Branching on symmetry in a 2-RDM bound: 9 electrons in 6 orbitals of the ozonide ion with its O2–O3 bond stretched to 1.55 Å

The ozonide ion (O₃⁻, SMILES [O]O[O-], with its heavy atoms numbered from the left), with its O2–O3 bond stretched from 1.33 to 1.55 Å. It lies in the xy plane. Bond lengths in Å: O1–O2 1.33. We keep 9 electrons in 6 localized ROHF/cc-pVDZ orbitals of the doublet, and freeze the other 16. Filled in the mean field: 1 = σ(O2–O3), 2 = πz(O1–O2), 3 = pz(O3), 4 = p(O3). Half filled: 5 = πz*(O1–O2). Empty: 6 = σ*(O2–O3).

H = Σ h_pq E_pq + ½ Σ (pq|rs)(E_pq E_rs − δ_qr E_ps), where E_pq = a_p†a_q + b_p†b_q, and a and b annihilate up and down electrons. Our bounds are for this finite model, defined by these rounded integrals, with h_pq = h_qp, (pq|rs) = (qp|rs) = (rs|pq) and all others zero. All energies are in millihartree.
h11 = −4636, h22 = −3678, h33 = −4000, h44 = −4005, h55 = −2822, h66 = −4087, h14 = −11, h16 = 85, h23 = −91, h25 = 416, h35 = −103, h46 = 1
(11|11) = 772, (11|22) = 572, (11|33) = 467, (11|44) = 469, (11|55) = 385, (11|66) = 626, (22|22) = 649, (22|33) = 293, (22|44) = 291, (22|55) = 496, (22|66) = 430, (33|33) = 758, (33|44) = 683, (33|55) = 240, (33|66) = 623, (44|44) = 759, (44|55) = 238, (44|66) = 624, (55|55) = 668, (55|66) = 313, (66|66) = 702
(12|12) = 40, (13|13) = 15, (14|14) = 15, (15|15) = 11, (16|16) = 186, (23|23) = 2, (25|25) = 142, (26|26) = 14, (34|34) = 38, (35|35) = 11, (36|36) = 32, (45|45) = 1, (46|46) = 32, (56|56) = 6
(11|14) = 4, (11|16) = 114, (11|23) = 14, (11|25) = −133, (11|35) = 9, (11|46) = −2, (22|14) = 1, (22|16) = 155, (22|25) = −108, (22|35) = −17, (22|46) = −2, (33|14) = −1, (33|16) = −151, (33|23) = 9, (33|25) = −41, (33|35) = 56, (33|46) = 2, (44|14) = −1, (44|16) = −151, (44|23) = 8, (44|25) = −40, (44|35) = 48, (44|46) = 2, (55|14) = 4, (55|16) = 80, (55|23) = −17, (55|25) = 101, (55|35) = −43, (66|14) = −1, (66|16) = −62, (66|23) = 9, (66|25) = −86, (66|35) = 34, (66|46) = 1
(12|13) = 9, (12|15) = −20, (12|24) = 1, (12|26) = 21, (12|36) = −4, (12|56) = −13, (13|15) = −3, (13|26) = 2, (13|36) = −19, (13|56) = −4, (14|25) = 4, (14|46) = −19, (15|26) = −11, (15|56) = 7, (16|23) = −1, (16|25) = −54, (16|35) = −23, (16|46) = −1, (23|25) = −11, (23|35) = 2, (25|35) = −17, (26|56) = −8, (34|45) = 4, (36|56) = 3

We want a narrow window on the energy E of the lowest doublet. Does symmetry help more than further positivity conditions? The variational 2-RDM (two-electron reduced density matrix) lower bound, or bootstrap, is a semidefinite program. Its unknowns are the one- and two-body moments (expectation values), and it minimizes ⟨H⟩ under conditions that the true state meets. The moments that it finds, the minimizer, need not be those of any state. They can be taken real, and averaged over spin rotations and the changes of orbitals' signs that leave H unchanged. For an open shell, averaging over rotations makes the program smaller but the bound weaker. We start with the sum rules ⟨N⟩ = 9, ⟨E_pq N⟩ = 9⟨E_pq⟩ and ⟨S²⟩ = ¾, and with ⟨O†O⟩ ≥ 0 for every O that removes two electrons (the P condition), adds two (Q) or moves one (G). Our plan from the start is to branch on a symmetry. In the first step we compare that with some cheap conditions, and then we set a target for the gap. At each later step we try further conditions, going on to larger ones, up to a limit, if none gains much. We shortlist them by their results, and from that list keep the cheapest that meets the target, or else the cheapest that gains at least two thirds as much as the best.

For orbital 1, say, n1 = E11, m1 = 2 − n1, q1 = n1 − 1, S1 is its spin, and z1, s1 and d1 project on zero, single and double occupation. A configuration lists the number of electrons in each orbital. The upper bound comes from a trial state, here the lowest doublet eigenvector, at −19119.901. Its main configurations, with their weights rounded down, are 222210 97.2%, 022212 1.3%, 112221 0.28%, 220212 0.28%, 222012 0.26%, 221220 0.14%. Numbers are computed in floating point unless they are called proved. Proved bounds are rounded outwards. Unproved energies and gains can be off by 1 in their last digit, as we round them so that they add up. Working uses the printed numbers, an expectation value given without working uses the unrounded moments, and a 0 may be a small number rounded.

Step 1. P, Q and G give −19121.635, which leaves a gap of 1.734. We show a few of the moments, rounded, in units of 10⁻⁴. We mostly pick ones that differ a lot from the trial state's, or that a test below depends on.
moment | meaning | trial state | minimizer
m3 | holes in pz(O3) | 88 | 196
z1 | σ(O2–O3) empty | 141 | 154
m3n6 | holes in pz(O3) times electrons in σ*(O2–O3) | 134 | 344
S1·S5 | spin correlation of σ(O2–O3) and πz*(O1–O2) | 3 | 35
S3·S5 | spin correlation of pz(O3) and πz*(O1–O2) | 0 | −88
E61 | an electron from σ(O2–O3) to σ*(O2–O3) | −379 | −375
E61² | a pair from σ(O2–O3) to σ*(O2–O3) | −2328 | −2414
Against the trial state, the minimizer changes the terms of H that move no electrons by +2.55. Among the others, it saves most on moving a pair from σ(O2–O3) to σ*(O2–O3) (−1.59), then an electron from σ(O2–O3) to σ*(O2–O3) (−1.08).

To find the numbered tests, we scan thousands of simple inequalities at the minimizer, and pick a few that it breaks, favouring short ones with a large estimated gain.

(1) The spin of πz*(O1–O2) can couple to σ(O2–O3) only while that holds one electron, and S1·S5 is −¾ in a singlet and ¼ in a triplet. So S1·S5 ≤ ¼ s1.
⟨¼ s1 − S1·S5⟩ = ¼(56) − 35 = −21, which is impossible. The trial state gives 10.6. Mixing in 21/31.6 ≈ 66% of the trial state would repair it, so alone it can close at most that much of the gap.

Erdahl's T1 condition is ⟨O†O + OO†⟩ ≥ 0 for any sum O of products of three annihilators. The three-body terms cancel. T2 is like T1, but for products of a creator followed by two annihilators. Three sets in braces give the orbitals for each of O's three factors. Doublet or quartet limits O to that spin. We can ask that a few orbitals have a positive reduced density matrix, with only the electron numbers and spins that the other orbitals can complete. Its higher moments are new unknowns, shared with any other condition on those orbitals.
A condition's cost is its number of Lagrange multipliers: one for an equation or inequality, and r(r + 1)/2 for each spin block with r rows, which makes 2034 for P, Q and G. Its least eigenvalue is that of its matrix at the current minimizer, in the moments' units, with a row for each distinct product of operators. Its gain is the rise in the bound when we add it and solve again. A density matrix has a row for each allowed state. Higher moments are chosen to make the least eigenvalue as large as possible, even where kept conditions share them.
To search for good orbitals for a type of condition, we estimate the gains of many choices, solve with up to three of the most promising, and list the best. Other candidates may just take the orbitals of a numbered test. In all we solve with 7 conditions, and list 5.
condition | cost | least eigenvalue | gain
(1) alone | 1 | – | 0.033
density matrix of {1,5} | 14 | −10 | 0.033
T1 on {1,6}{1,6}{2,3,5} | 84 | −13 | 0.014
quartet T2 on {1,6}†{1,3,5,6}{2,3,5,6} | 210 | −21 | 0.084
density matrix of {1,2,5,6} | 297 | −8.2 | 1.455

Now consider symmetry. Every term of H changes the number of electrons in {1,4,6} by an even amount, so an eigenstate can be taken to have a definite parity there, which is that of the number of singly occupied orbitals.
{1,4,6} is even in the trial state, which requires four inequalities. The minimizer does worst on s1 + s4 − s6 ≥ 0, with ⟨s1 + s4 − s6⟩ = 56 + 3 − 138 = −79, which shows that it mixes in the other parity.

We can add the density matrix of such a set with both parities, or branch: solve once with only its even states and once with only its odd ones, and take the lower of the two bounds.
orbitals | both parities | even | odd | gain
{1,4,6} | −19121.634 | −19121.396 | −19018.394 | 0.239
As planned, we branch on {1,4,6}, which gains less than the best of the conditions above, even though we put a low cap on their cost. The density matrix with both parities already gives 0.001 of that gain. Adding all of T1 instead would gain 0.386 at a cost of 2695. The odd branch is already above the trial state, so only the even one needs more work, and its gap is 1.495. We set a target of 0.4. From now on, a density matrix keeps only the states that can occur in that branch.

Step 2.
moment | meaning | trial state | minimizer
d6 | σ*(O2–O3) doubly occupied | 200 | 229
q5 | excess electrons in πz*(O1–O2) | 60 | 137
S1·S5 | spin correlation of σ(O2–O3) and πz*(O1–O2) | 3 | 39
S3·S5 | spin correlation of pz(O3) and πz*(O1–O2) | 0 | −46
E61 | an electron from σ(O2–O3) to σ*(O2–O3) | −379 | −383

The negative eigenvalues of the whole T1 matrix, over spin orbitals, add up to −155 in those units, with most weight on products of the orbitals 366 (34%), 166 (21%), 156 (14%) and 466 (9%). Those of T2 add up to −1483, led by 1†36 (12%), 6†16 (5%), 6†56 (5%) and 1†16 (5%).

(2) An odd number of electrons in πz*(O1–O2) leaves a net spin. With Y = q5 and T = 2 S1 − S5 + 2 S6, Y + 2Tz is odd, so its square is at least 1, and averaging over rotations gives 3Y² + 4T² ≥ 3.
⟨Y²⟩ = ⟨1 − s5⟩ = 10000 − 9862 = 138
⟨T²⟩ = ⟨3 s1 + ¾ s5 + 3 s6 − 4 S1·S5 + 8 S1·S6 − 4 S5·S6⟩ = 3(60) + ¾(9862) + 3(52) − 4(39) + 8(−37) − 4(12) = 7232.5
⟨3Y² + 4T² − 3⟩ = 3(138) + 4(7232.5) − 30000 = −656, which is impossible. The trial state gives 175. So alone it can close at most 656/831 ≈ 79% of the gap.

(3) W = 3 S1·S6 − 2 S1·S5 vanishes unless σ(O2–O3) has an unpaired electron. If only orbital 6 has one too, W ≥ −9/4, and if only 5 has, W ≥ −½. If both have, W is ¼ in the quartet and −¼ ± ½√19 in the doublets. So, rounding down, W ≥ −(5/2) s1.
⟨(5/2) s1 + 3 S1·S6 − 2 S1·S5⟩ = (5/2)(60) + 3(−37) − 2(39) = −39, which is impossible. The trial state gives 20.6.

We solve with 12 conditions, and list 10.
condition | cost | least eigenvalue | gain
(2) alone | 1 | – | 0.051
density matrix of {1,5,6} | 44 | −15 | 0.606
quartet T2 on {1,6}†{3,6}{1,5,6} | 55 | −23 | 0.245
(2) for every choice of orbitals | 60 | – | 0.051
(3) for every choice of orbitals | 120 | – | 0.038
density matrices of {1,3,5}, {1,3,6} and {1,5,6} | 132 | −25 | 0.813
density matrix of {1,2,5,6} | 142 | −13 | 1.284
T1 on {1,5}{1,5,6}{2,5,6} | 146 | −9.5 | 0.015
quartet T1 | 210 | 33 | 0.000
doublet T2 on {1,6}†{1,6}{2,3,5} | 300 | −51 | 0.447
We keep the density matrix of {1,2,5,6}, and the gap falls to 0.211.

T2′ extends T2 by letting each of its two squares add its own single annihilators, on any of the same orbitals, to O.
That meets the target. Without branching, the same addition and the density matrix of {1,4,6} with both parities would leave 0.276. For comparison, the even branch would leave 1.281 with all of T1 at a cost of 2695, or 0.023 with all of T2′ at a cost of 30201.

For the member of the multiplet with Sz = S, which S₊ annihilates, instead of the average over rotations, P, Q and G alone would cost 5772 and leave an energy gap of 0.755.

For the conditions that we kept, the Lagrange multipliers write H as a constant plus terms with nonnegative expectation values (a sum-of-squares certificate, too long to print). Rounding them and the trial state, checking in exact arithmetic and rounding the result outwards proves that the odd branch is at least −19018.394, and that −19120.113 ≤ E ≤ −19119.900.
Evaluating the certificate in the trial state shows where the remaining gap is, rounded so as to add up: 0.068 in Q, 0.133 in G, 0.001 in the density matrix of {1,4,6} and 0.009 in the density matrix of {1,2,5,6}. The other condition has under 0.001.